H in a trap and in an electric field of 0.25: a lower bound from the local energy, built term by term

An electron moves at distance r from a nucleus of charge 1 fixed at the origin. A harmonic trap of frequency 0.4 is centred on the origin. An electric field of 0.25 is parallel to z. E is the ground-state energy. In atomic units
  H = −∇²/2 + V, with V = −1/r + z/4 + 2r²/25.
A large variational calculation gives E ≈ −0.376067 (computed). The task is to prove a lower bound without a basis set.

The configurations are |z| ≤ r. The lowest state is unique and has no nodes, so it is a function of r and z. With Δ = ∇²,
  |∇r|² = 1, |∇z|² = 1, ∇r·∇z = z/r, Δr = 2/r, Δz = 0.

The local energy of φ = exp(−S) is
  W = Hφ/φ = V + ΔS/2 − |∇S|²/2.
For any state ψ of this form, integration by parts gives ⟨ψ|H − W|ψ⟩ = ∫|∇ψ − ψ∇φ/φ|²/2 ≥ 0, so E ≥ inf W (Barta's inequality). Here S must be finite inside the region. It may have cusps, but no kink across a surface, which would add a delta function to W. W is concave in the coefficients of S, so optimizing them is a convex problem with one constraint for each configuration, and only a few constraints are active. Adding a multiple of f to S changes W at the rate Δf/2 − ∇S·∇f. It can raise the best bound by at most its coefficient times the sum of these rates, weighted by the active constraints' Lagrange multipliers. Limits are for ε → 0⁺. Where W diverges, the constraint is that its leading coefficient is not negative, and the rates are those of that coefficient. The rates use the printed coefficients. Multipliers and optimized values are only computed. The multipliers add up to 1, apart from those where W diverges, and negligible ones are left out. “Proved” means that W ≥ the bound, with its denominators cleared, was verified rigorously for all configurations by Bernstein subdivision. Proved bounds are rounded down, and the gaps and their percentages come from the bounds and E as printed.

Start with S = αr + βz, for which
  W = (α − 1)/r − α²/2 − β²/2 − αβz/r + z/4 + 2r²/25.
With β = 0.22 and α = 1.1, E ≥ −0.528 is proved, which leaves a gap of 0.15 to the computed E.
At the optimum, the active constraints are:
  (1) r = 1.8, z = −1.8 (along −z): W = −α²/2 + αβ − β²/2 + 5α/9 − 16793/22500, multiplier 0.6
  (2) r = 0.56, z = 0.56 (along +z): multiplier 0.4
Constraint (1) lies on r = ℓ, z = −ℓ for some ℓ, where
  W = (α − 1)/ℓ − (α − β)²/2 − ℓ/4 + 2ℓ²/25.

Each new term comes from a scan of simple ones, with constants sized from the variational wave function. Every candidate in turn is added, with all the coefficients roughly optimized, and one is picked by how much of the gap it closes, with a penalty for a long Δf. The other candidates shown are sampled afterwards, favouring those that gain, but leaving out any that beat it or nearly tie. Pairs of the candidates shown are tried too, though some may be skipped. A pair is kept only if it looks clearly better than those tried that include the term picked and have no tiny coefficient. The search also tries dropping a term that it added earlier, or changing any constant in it. These tries are reported only when they are adopted.

Round 1. About 55 candidates are tried for a term γf, including these:
  f = z³/(3 + r)³, Δf = 6z/(3 + r)³ − 24z³/(r(3 + r)⁴) + 12z³/(3 + r)⁵.
  f = r² − z², Δf = 4.
  f = z³/(1 + r), Δf = 6z/(1 + r) − 8z³/(r(1 + r)²) + 2z³/(1 + r)³.
  f = z/(0.5 + r²), Δf = 8r²z/(0.5 + r²)³ − 10z/(0.5 + r²)².
With all the coefficients optimized again:
  f | rates at (1), (2) | weighted sum | best γ | bound
  z³/(3 + r)³ | 0.059, −0.0075 | 0.032 | 1.1 | −0.499
  r² − z² | 2, 2 | 2 | 0.045 | −0.462
  z³/(1 + r) | 1.9, −0.093 | 1.1 | 0.032 | −0.502
  z/(0.5 + r²) | 0.025, −3.3 | −1.3 | −0.056 | −0.477
Keep r² − z², so that S = αr + βz + γ(r² − z²).
With γ = 0.04, β = 0.2 and α = 1.05, E ≥ −0.464 is proved, which leaves a gap of 0.088.
At the optimum, the active constraints are:
  (1) r = 1.43, z = −0.71 (at 120° to +z): multiplier 0.8
  (2) r = 0.39, z = 0.39 (along +z): multiplier 0.2
Constraint (2) lies on r = ℓ, z = ℓ for some ℓ, where
  W = (α − 1)/ℓ + 2γ − (α + β)²/2 + ℓ/4 + 2ℓ²/25.

Round 2. About 55 candidates are tried for a term δf, including these:
  f = z³/(3 + r)³.
  f = rz, Δf = 4z/r.
  f = z³/(1 + r)², Δf = 6z/(1 + r)² − 16z³/(r(1 + r)³) + 6z³/(1 + r)⁴.
  f = z²/(0.5 + r)², Δf = 2/(0.5 + r)² − 12z²/(r(0.5 + r)³) + 6z²/(0.5 + r)⁴.
  f = ln(3 + r + z), Δf = 6/(r(3 + r + z)²).
  f = ln(5 + r²), Δf = 6/(5 + r²) − 4r²/(5 + r²)².
With all the coefficients optimized again:
  f | rates at (1), (2) | weighted sum | best δ | bound
  z³/(3 + r)³ | −0.015, 0.0041 | −0.011 | −0.86 | −0.454
  rz | 0.20, 1.0 | 0.36 | 0.023 | −0.458
  z³/(1 + r)² | −0.22, −0.040 | −0.18 | −0.061 | −0.453
  z²/(0.5 + r)² | 0.11, −2.0 | −0.31 | −0.011 | −0.459
  ln(3 + r + z) | −0.041, −0.12 | −0.057 | −0.74 | −0.426
  ln(5 + r²) | −0.078, 0.38 | 0.014 | no gain (meaning under about 1% of what is left to gain)
Keep ln(3 + r + z), so that S = αr + βz + γ(r² − z²) + δ ln(3 + r + z).
With δ = −0.8, γ = 0.046, β = 0.463 and α = 1.27, E ≥ −0.428 is proved, which leaves a gap of 0.052.
At the optimum, the active constraints are:
  (1) r = 1.34, z = −0.18 (at 98° to +z): multiplier 0.64
  (2) r = 1.6, z = −1.6 (along −z): W = −α²/2 + αβ − β²/2 + 5α/8 + 2γ + 5δ/24 − 4101/5000, multiplier 0.26
  (3) r = 0.64, z = 0.64 (along +z): multiplier 0.1
  (4) r = ε, z = ε (at the origin, along +z): εW → α + δ/3 − 1, multiplier 0.28

Round 3. About 50 candidates are tried for a term ηf, including these:
  f = z³/(1 + r)³, Δf = 6z/(1 + r)³ − 24z³/(r(1 + r)⁴) + 12z³/(1 + r)⁵.
  f = ln(0.5 + r), Δf = 2/(r(0.5 + r)) − 1/(0.5 + r)².
  f = ln(0.5 + r²), Δf = 6/(0.5 + r²) − 4r²/(0.5 + r²)².
  f = z³/(3 + r)³.
  f = ln(5 + r²).
With all the coefficients optimized again:
  f | rates at (1), (2), (3), (4) | weighted sum | best η | bound
  z³/(1 + r)³ | −0.043, 0.33, −0.34, 0 | 0.024 | no gain
  ln(0.5 + r) | −0.37, −0.20, −0.21, 2 | 0.25 | 0.051 | −0.417
  ln(0.5 + r²) | −0.73, −0.41, 0.40, 0 | −0.53 | −0.037 | −0.413
  z³/(3 + r)³ | −0.0067, 0.049, −0.014, 0 | 0.0071 | 0.15 | −0.425
  ln(5 + r²) | −0.095, −0.034, 0.20, 0 | −0.050 | −0.13 | −0.423
Keep ln(0.5 + r²), so that S = αr + βz + γ(r² − z²) + δ ln(3 + r + z) + η ln(0.5 + r²).
With η = −0.04, δ = −1, γ = 0.052, β = 0.514 and α = 1.35, E ≥ −0.414 is proved, which leaves a gap of 0.038.
At the optimum, the active constraints are:
  (1) r = 1.58, z = −0.16 (at 96° to +z): multiplier 0.51
  (2) r = 1.5, z = −1.5 (along −z): multiplier 0.29
  (3) r = 0.41, z = 0.41 (along +z): multiplier 0.14
  (4) r = 0.26, z = −0.26 (along −z): multiplier 0.06

Round 4. Try other constants in the term ln(3 + r + z), written as ln(k + r + z):
  k = 0.5: −0.437
  k = 1: −0.427
  k = 10: −0.406
Keep k = 10, so that S = αr + βz + γ(r² − z²) + δ ln(10 + r + z) + η ln(0.5 + r²).
With η = −0.04, δ = −9, γ = 0.054, β = 1.085 and α = 1.916, E ≥ −0.407 is proved, which leaves a gap of 0.031.
At the optimum, the active constraints are:
  (1) r = 1.72, z = −0.02 (at 91° to +z): multiplier 0.45
  (2) r = 1.53, z = −1.53 (along −z): multiplier 0.39
  (3) r = 0.28, z = 0.28 (along +z): multiplier 0.15
  (4) r = 0.3, z = −0.3 (along −z): multiplier 0.01

Round 5. About 50 candidates are tried for a term ζf, including these:
  f = z/(1 + r), Δf = 2z/(1 + r)³ − 4z/(r(1 + r)²).
  f = ln(1 + r + z), Δf = 2/(r(1 + r + z)²).
  f = z/(0.5 + r), Δf = 2z/(0.5 + r)³ − 4z/(r(0.5 + r)²).
  f = ln(2 + r²), Δf = 6/(2 + r²) − 4r²/(2 + r²)².
  f = ln(5 + r²).
With all the coefficients optimized again:
  f | rates at (1), (2), (3), (4) | weighted sum | best ζ | bound
  z/(1 + r) | −0.11, 0.34, −1.9, 1.5 | −0.19 | −0.028 | −0.404
  ln(1 + r + z) | −0.51, 0.65, −0.14, 3.3 | 0.036 | 0.038 | −0.405
  z/(0.5 + r) | −0.14, 0.40, −3.7, 3.2 | −0.43 | −0.012 | −0.404
  ln(2 + r²) | −0.53, −0.11, 1.1, 1.2 | −0.10 | −0.074 | −0.401
  ln(5 + r²) | −0.27, −0.0066, 0.45, 0.49 | −0.052 | −0.10 | −0.403
Keep ln(2 + r²), so that S = αr + βz + γ(r² − z²) + δ ln(10 + r + z) + η ln(0.5 + r²) + ζ ln(2 + r²).
With ζ = −0.07, η = −0.02, δ = −9, γ = 0.058, β = 1.085 and α = 1.92, E ≥ −0.403 is proved, which leaves a gap of 0.027.
At the optimum, the active constraints are:
  (1) r = 1.54, z = −0.06 (at 92° to +z): multiplier 0.52
  (2) r = 1.11, z = −1.11 (along −z): multiplier 0.28
  (3) r = 0.37, z = 0.37 (along +z): multiplier 0.11
  (4) r = 0.5, z = −0.5 (along −z): multiplier 0.09

Round 6. About 50 candidates are tried for a term κf, including these:
  f = r², Δf = 6.
  f = 1/(3 + r + z), Δf = −2/(r(3 + r + z)²) + 4/(3 + r + z)³ + 4z/(r(3 + r + z)³).
  f = ln(0.5 + r² − z²), Δf = 8/(1 + 2r² − 2z²)².
  f = ln(1 + r² − z²), Δf = 4/(1 + r² − z²)².
With all the coefficients optimized again:
  f | rates at (1), (2), (3), (4) | weighted sum | best κ | bound
  r² | −0.79, 1.3, 2.1, 2.2 | 0.38 | 0.036 | −0.3934
  1/(3 + r + z) | 0.063, −0.10, 0.066, −0.22 | −0.0078 | −0.59 | −0.3980
  ln(0.5 + r² − z²) | −1.2, 4, 4, 4 | 1.3 | 0.0035 | −0.3989
  ln(1 + r² − z²) | −0.96, 2, 2, 2 | 0.46 | 0.0075 | −0.3991
Keep r², so that S = αr + βz + γ(r² − z²) + δ ln(10 + r + z) + η ln(0.5 + r²) + ζ ln(2 + r²) + κr².
With κ = 0.036, ζ = −0.17, η = 0.013, δ = −8, γ = 0.05, β = 0.984 and α = 1.8, E ≥ −0.3938 is proved, which leaves a gap of 0.018.

In all, S = 1.8r + 0.984z + 0.05(r² − z²) − 8 ln(10 + r + z) + 0.013 ln(0.5 + r²) − 0.17 ln(2 + r²) + 0.036r²
gives E ≥ −0.3938. The gap is 12% of the first one. Optimized, all the terms give −0.3934, and leaving out one that was added earlier would give:
  without r² − z²: −0.478
  without ln(10 + r + z): −0.438
  without ln(0.5 + r²): −0.3943
  without ln(2 + r²): −0.406